Slowest relaxation of a stirred mixture of 3 species

N particles react by
2A ⇌ A + B, k = 1 forward, 3 back
2A ⇌ B + C, k = 1 forward, 3 back
A + B ⇌ A + C, k = 3 forward, 1 back
A + B ⇌ 2B, k = 1 forward, 3 back
A + C ⇌ B + C, k = 1 forward, 3 back
B + C ⇌ 2C, k = 3 forward, 1 back
at rates k·nn′/N, or k·n(n − 1)/N for like reactants. Bound the master equation's least nonzero decay rate Δ, over all compositions, as N → ∞.

All bounds are rounded outwards (lower ones down, upper ones up). The percentage width comes from the printed bounds.

Write dp/dt = −Hp/N. Detailed balance holds at A:B:C = 3:1:3, so H is similar to a sum of positive terms hᵢⱼ, one for each pair of particles. Two particles: H = [[4,−3,0,0,−3,0], [−2,7,−1,−6,0,0], [0,−3,2,0,−3,0], [0,−1,0,6,0,0], [−2,0,−1,0,9,−2], [0,0,0,0,−3,2]] on AA,AB,AC,BB,BC,CC. So a pair term has norm at most 11.377.

Upper bounds. The fractions obey a′ = −3a² + 2ab − ac + 3b² + 9bc, b′ = 2a² − 5ab + 2ac − 3b² − 9bc + c², c′ = a² + 3ab − ac − c². Near an equilibrium, linear observables are eigenfunctions up to an error of order 1/√N, so each nonzero eigenvalue x of the linearized dynamics is at least Δ. Its matrix is minus the Jacobian. For example, by composition A:B:C,
3:1:3 has [[19,−39,−6], [−13,48,−3], [−6,−9,9]]/7, x(7x² − 76x + 135) = 0, so Δ ≤ (38 − √499)/7 ≤ 2.23739.

Lower bounds. H² sums products of pair terms that coincide (≥ 0), share one particle (T) or are disjoint (R ≥ 0). If T + tR ≥ κH for n particles and some fixed t, averaging over the n-subsets of N particles gives T + tR(n − 3)/(N − 3) ≥ κH(N − 2)/(n − 2). For large N the left side is at most H², so Δ ≥ κ/(n − 2). For n = 3, κ is the least generalized eigenvalue away from the zero mode. On the class of connected states on which H acts:
AAA,AAB,AAC,ABB,ABC,ACC,BBB,BBC,BCC,CCC: H = [[12,−6,0,0,−3,0,0,0,0,0], [−6,18,−2,−12,0,0,0,−6,0,0], [0,−6,8,0,−6,0,0,0,−6,0], [0,−4,0,20,−1,0,−18,0,0,0], [−6,0,−4,−6,18,−4,0,−12,0,0], [0,0,0,0,−6,6,0,0,−6,0], [0,0,0,−2,0,0,18,0,0,0], [0,−2,0,0,−2,0,0,24,−2,0], [0,0,−2,0,0,−2,0,−6,20,−6], [0,0,0,0,0,0,0,0,−6,6]], T = [[114,−114,12,72,−51,6,0,72,0,0], [−114,276,−34,−312,39,0,162,−174,18,0], [36,−102,64,90,−90,18,0,126,−90,18], [24,−104,10,320,−29,4,−450,18,0,0], [−102,78,−60,−174,250,−56,54,−360,48,0], [18,0,18,36,−84,42,0,90,−90,18], [0,6,0,−50,1,0,234,0,0,0], [24,−58,14,18,−60,10,0,390,−66,12], [0,18,−30,0,24,−30,0,−198,270,−90], [0,0,6,0,0,6,0,36,−90,42]], κ = 1.878
So Δ ≥ 1.87.

Lower bounds on Δ as n grows. Knabe's version uses only the n-particle gap ε and the pair term's norm, and the other columns are κ/(n − 2):
n | largest matrix | gap ε of H ≥ | Knabe (ε − 11.377)/(n − 2) | t = 0 | t = 1 | t = 100 | seconds
3 | 10 | 3.993 | none | 1.87 | 1.87 | 1.87 | 0.02
4 | 15 | 6.351 | none | 1.92 | 2.01 | 2.2294 | 0.03
5 | 21 | 8.628 | none | 1.94 | 2.07 | 2.2334 | 0.03
7 | 36 | 13.13 | 0.3506 | 1.96 | 2.12 | 2.2354 | 0.03
10 | 66 | 19.85 | 1.05 | 1.98 | 2.166 | 2.2362 | 0.06
15 | 136 | 31.05 | 1.51 | 1.99 | 2.191 | 2.23674 | 0.1
25 | 351 | 53.43 | 1.82 | 1.99 | 2.210 | 2.23701 | 0.7

So 2.23701 ≤ Δ ≤ 2.23739, a width of 0.017% of the upper bound. A worst state (uncertified) at n = 25, t = 100 has mean composition 43:14:43%, against 43:14:43% for the best equilibrium above.